Temple and Schur bounds for Cr₆ as a face-sharing double cubane

All 6 sites are Cr³⁺ (s = 3/2). H = Σ J Sᵢ·Sⱼ over 11 bonds (model values, cm⁻¹):
J = 5 on 2–3
J = 4 on 1–2, 1–3, 1–4, 1–5, 1–6, 2–4, 2–5, 2–6, 3–4, 5–6
Bound E(S), the lowest energy of total spin S, and find the ground state's spin.

Bounds are rounded outwards (lower ones down, upper ones up), and the squared elements w and the terms of Schur's sum are rounded up. Errors and differences come from the printed numbers.

With S(…) summing spins, H is H₀ = 4 S₃·S₄ + 4 S₅·S₆ + 4 S₁·S(3,4,5,6) + 4 S(1,3,4,5,6)·S₂ plus V = S₂·S₃. If S(3,4), S(5,6), S(3,4,5,6) and S(1,3,4,5,6) have spins a, b, c and d, H₀ has Kambe's levels ε = 2 a(a+1) + 2 b(b+1) − 2 c(c+1) + 2 S(S+1) − 45. Also S₂·S₃ ≥ −(3/2)×(3/2 + 1) = −3.75.

By Weyl, a sector's nth level is at least its nth ε − 3.75; ρ is this bound for n = 2. Its first Kambe state has ⟨H⟩ = η ≥ E, where each bond of V adds J × projection factors × the dot product of the groups it joins. V's squared elements w to other states follow from 6j symbols, and only nonzero ones are listed. Temple gives E ≥ η − Σw/(ρ − η) if η < ρ. The Schur complement gives E ≥ L if L < ρ and Σ w/(ε − 3.75 − L) ≤ η − L.

S = 3, 120 multiplets: (a, b, c, d) = (3, 3, 6, 9/2) at ε = −57, (2, 3, 5, 7/2) at −45, (3, 2, 5, 7/2) at −45, (2, 3, 5, 9/2) at −45, …
  η = −57 + 1×(7/22)×(−33/4) = −59.625, and ρ = −48.75.
  To (2, 3, 5, 7/2) at −45: w < 0.8864
  To (2, 3, 5, 9/2) at −45: w < 0.1108
  To (3, 3, 5, 7/2) at −33: w < 0.4432
  To (3, 3, 5, 9/2) at −33: w < 0.0554
  Temple: E ≥ −59.625 − 1.4958/10.875 ≥ −59.7626.
  Schur: L = −59.7375 works, as 0.8864/10.9875 + 0.1108/10.9875 + 0.4432/22.9875 + 0.0554/22.9875 ≤ 0.08068 + 0.01009 + 0.01929 + 0.00242 = 0.11248 ≤ 0.1125.

S = 1, 90 multiplets: (a, b, c, d) = (2, 2, 4, 5/2) at ε = −57, (1, 3, 4, 5/2) at −53, (3, 1, 4, 5/2) at −53, (1, 2, 3, 3/2) at −49, …
  η = −57 + 1×(5/14)×(−21/4) = −58.875, and ρ = −56.75.
  To (1, 2, 3, 3/2) at −49: w < 0.92572
  To (1, 2, 3, 5/2) at −49: w < 0.52072
  To (3, 2, 4, 5/2) at −45: w = 45/128 < 0.35157
  To (2, 2, 3, 3/2) at −41: w < 0.19286
  To (2, 2, 3, 5/2) at −41: w < 0.10849
  To (3, 2, 3, 3/2) at −29: w < 0.0064286
  To (3, 2, 3, 5/2) at −29: w < 0.0036161
  Temple: E ≥ −58.875 − 2.1094047/2.125 ≥ −59.8677.
  Schur: L = −59.1559 works, as 0.92572/6.4059 + 0.52072/6.4059 + 0.35157/10.4059 + 0.19286/14.4059 + 0.10849/14.4059 + 0.0064286/26.4059 + 0.0036161/26.4059 ≤ 0.144511 + 0.081288 + 0.033786 + 0.013388 + 0.007531 + 0.000244 + 0.000137 = 0.280885 ≤ 0.2809.

S = 2, 120 multiplets: (a, b, c, d) = (2, 3, 5, 7/2) at ε = −57, (3, 2, 5, 7/2) at −57, (2, 2, 4, 5/2) at −49, (2, 2, 4, 7/2) at −49, …
  η = −57 + 1×(4/15)×(−27/4) = −58.8. The lowest ε is degenerate, so Weyl's E ≥ −60.75 stands.

Diagonalization certifies −59.716143 ≤ E(3) ≤ −59.716142. Errors from that upper end, relative to η − E ≈ −59.625 + 59.716142 = 0.091142, with Schur and Ritz keeping the lowest Kambe states exactly:
  Weyl: ≥ −60.75 (1134%)
  Temple: ≥ −59.7626 (51%)
  1 state: ≥ −59.7375 (23%), ≤ −59.625 (100%)
  5 states: ≥ −59.7182 (2.3%), ≤ −59.6972 (21%)
  16 states: ≥ −59.716171 (0.032%), ≤ −59.71590 (0.27%)
Second-order perturbation theory, −59.625 − 0.8864/12 − 0.1108/12 − 0.4432/24 − 0.0554/24 ≈ −59.7289, is too low by 14% of η − E.

For other spins Weyl gives E(0) ≥ −56.75 from (1, 2, 3, 3/2), E(4) ≥ −44.75 from (3, 3, 6, 9/2), E(5) ≥ −24.75 from (3, 3, 6, 9/2), and no less for the rest. That leaves S = 2 and 3 open. With every sector diagonalized, E(2) ≤ −59.81597 and any other spin has E ≥ −59.716143, so 2 is lowest, by at least 0.099827 cm⁻¹.